The three lowest ⁴S levels of Ar¹⁵⁺, by Lehmann's method

Ar¹⁵⁺ has three electrons around a clamped point nucleus of charge Z = 18. In the continuum, H = Σᵢ(pᵢ²/2 − 18/rᵢ) + Σᵢ<ⱼ 1/rᵢⱼ hartree. The sector ⁴S has spin 3/2, L = 0 and even parity, with multiplets at E₁ ≤ E₂ ≤ …. Enclose E₁, E₂ and E₃.

Bounds and ranges are rounded outwards (lower ends down, upper ends up), with c and η rounded up. Gaps and the last table's ranges come from the printed numbers.

For a large nuclear charge Z, first-order perturbation theory gives:
order as Z → ∞ | configuration | energy | at Z = 18
1 | 93.8% 1s2s3s and 6.2% 1s2p3p | −(49/72)Z² + 0.3539Z | −214.13
2 | 93.8% 1s2p3p and 6.2% 1s2s3s | −(49/72)Z² + 0.4242Z | −212.86
3 | 97.4% 1s2s4s and 2.6% 1s2p4p | −(21/32)Z² + 0.2909Z | −207.39
4 | 97.4% 1s2p4p and 2.6% 1s2s4s | −(21/32)Z² + 0.3414Z | −206.48

Lehmann's method needs a proved count of the ⁴S levels below some ρ. Bazley's inequality 1/r₁₂ ≥ P(P r₁₂ P)⁻¹P gives solvable Hamiltonians below H, where P projects on pairs from a set of hydrogenic and compact Slater-type orbitals. All omitted orbitals of each l are lowered to the first of them (marked ≥) and feel no repulsion, so the lowest state that uses one is infinitely degenerate, and caps every bound.
orbitals | states | cap (core + omitted orbitals) | E₁ ≥ | E₂ ≥ | E₃ ≥ | E₄ ≥
no repulsion | – | – | −220.5 | −220.5 | −212.625 | −212.625
1s–4s, 2p–4p | 16 | ³S + ≥5s at −205.967 | −214.834 | −213.896 | −208.046 | −207.386
1s–5s, 2p–5p + 5 compact | 155 | ³S + ≥6s at −203.688 | −214.322 | −213.264 | −207.579 | −206.786
1s–5s, 2p–5p, 3d + 25 compact | 1816 | ³S + ≥6s at −203.669 | −214.277 | −213.110 | −207.512 | −206.671
1s–8s, 2p–8p, 3d–4d + 25 compact | 3321 | ³S + ≥9s at −201.169 | −214.277 | −213.110 | −207.512 | −206.667

From above, 500 Gaussians exp(−Σ aᵢⱼ rᵢ·rⱼ), projected on ⁴S, give E₁ ≤ −214.27117, E₂ ≤ −213.09759 and E₃ ≤ −207.5065. E₁ and E₂ are at least 1.1 apart; E₂ and E₃ are at least 5.5 apart; E₃ and E₄ are at least 0.83 apart. So exactly three levels lie below ρ = −206.667.

If (H − x)(H − ρ)/(H + c) is negative on a j-dimensional trial space, with H + c > 0, at least j levels lie between x and ρ. For normalized Ritz vectors ψᵢ with values Uᵢ, the inverse is needed only on Rᵢ = (H − Uᵢ)ψᵢ, and only from above (Goerisch). Split H into kinetic and potential energy, T + V. In this sector H ≥ −214.277, so a dilation gives 0.84T + V ≥ −214.277/0.84. Hence H + c ≥ 0.16(T + 40) for c = 261.5 ≥ 0.16 × 40 + 214.277/0.84. Heat kernels then give a matrix η ≥ ⟨Rᵢ,(T + 40)⁻¹Rⱼ⟩. As (ρ + c)/0.16 ≤ 343, level i loses about 343ηᵢᵢ/(ρ − Uᵢ) while that is well below the spacings. Otherwise a higher vector's loss can drag down the levels beneath it. The proved bounds solve the whole 3×3 problem, in ball arithmetic.
20 Gaussians (2.9 s):
  U₁ = −213.998, ‖R₁‖² = 9400, η₁₁ = 0.228, proved E₁ ≥ −254.0
  U₂ = −212.424, ‖R₂‖² = 15900, η₂₂ = 0.652, proved E₂ ≥ −234.4
  U₃ = −207.063, ‖R₃‖² = 16900, η₃₃ = 0.394, proved E₃ ≥ −222.1
60 Gaussians (7.7 s):
  U₁ = −214.255, ‖R₁‖² = 4030, η₁₁ = 0.0143, proved E₁ ≥ −215.120
  U₂ = −213.056, ‖R₂‖² = 6030, η₂₂ = 0.0336, proved E₂ ≥ −214.69
  U₃ = −207.482, ‖R₃‖² = 3860, η₃₃ = 0.0164, proved E₃ ≥ −213.45
200 Gaussians (32 s):
  U₁ = −214.2706, ‖R₁‖² = 828, loss ≈ 343 × 6.11×10⁻⁴/7.60 = 0.028, proved E₁ ≥ −214.2984
  U₂ = −213.0964, ‖R₂‖² = 1070, loss ≈ 343 × 0.00128/6.43 = 0.068, proved E₂ ≥ −213.1644
  U₃ = −207.505, ‖R₃‖² = 857, loss ≈ 343 × 9.03×10⁻⁴/0.838 = 0.37, proved E₃ ≥ −207.872
500 Gaussians (210 s):
  U₁ = −214.27117, ‖R₁‖² = 202, loss ≈ 343 × 2.96×10⁻⁵/7.60 = 0.0013, proved E₁ ≥ −214.27251
  U₂ = −213.09759, ‖R₂‖² = 285, loss ≈ 343 × 9.04×10⁻⁵/6.43 = 0.0048, proved E₂ ≥ −213.10241
  U₃ = −207.5065, ‖R₃‖² = 262, loss ≈ 343 × 5.63×10⁻⁵/0.840 = 0.023, proved E₃ ≥ −207.5295

Lower bounds with 500 Gaussians, and gaps relative to binding energies of about 15.1, 13.9 and 8.34:
method | E₁ | E₂ | E₃
comparison Hamiltonian | −214.277 (0.039%) | −213.110 (0.089%) | −207.512 (0.066%)
Lehmann without the weight 1/(H + c) | −524 (2100%) | −257.7 (321%) | −236.7 (350%)
one vector, ρ = the next comparison level | −214.27851 (0.049%) | −213.10305 (0.039%) | −207.5295 (0.28%)
one vector, ρ = the bound just proved for the level above | −214.27847 (0.048%) | −213.10307 (0.039%) | −207.5295 (0.28%)
all three vectors together | −214.27251 (0.0089%) | −213.10241 (0.035%) | −207.5295 (0.28%)
For E₁, moving ρ from −213.110 to −206.667 by including the higher vectors narrows the gap by a factor of 5.5.

The ⁴S continuum starts at the lowest ³S level of Ar¹⁶⁺, which a separate calculation puts in [−199.1651, −199.1649]. The best enclosures follow, with each binding energy also written as 128/ν². The last two columns are the trial states', and uncertified.
i | Eᵢ | Eᵢ − E₁ | binding | ν | ⟨Σrᵢ⟩ | repulsion
1 | [−214.27251, −214.27117] | 0 | [15.1060, 15.1077] | [2.91075, 2.91092] | 1.22 | 6.086
2 | [−213.10241, −213.09759] | [1.1687, 1.1750] | [13.9324, 13.9376] | [3.03047, 3.03105] | 1.14 | 7.166
3 | [−207.512, −207.5065] | [6.7591, 6.7661] | [8.3414, 8.3471] | [3.9159, 3.9173] | 1.87 | 5.001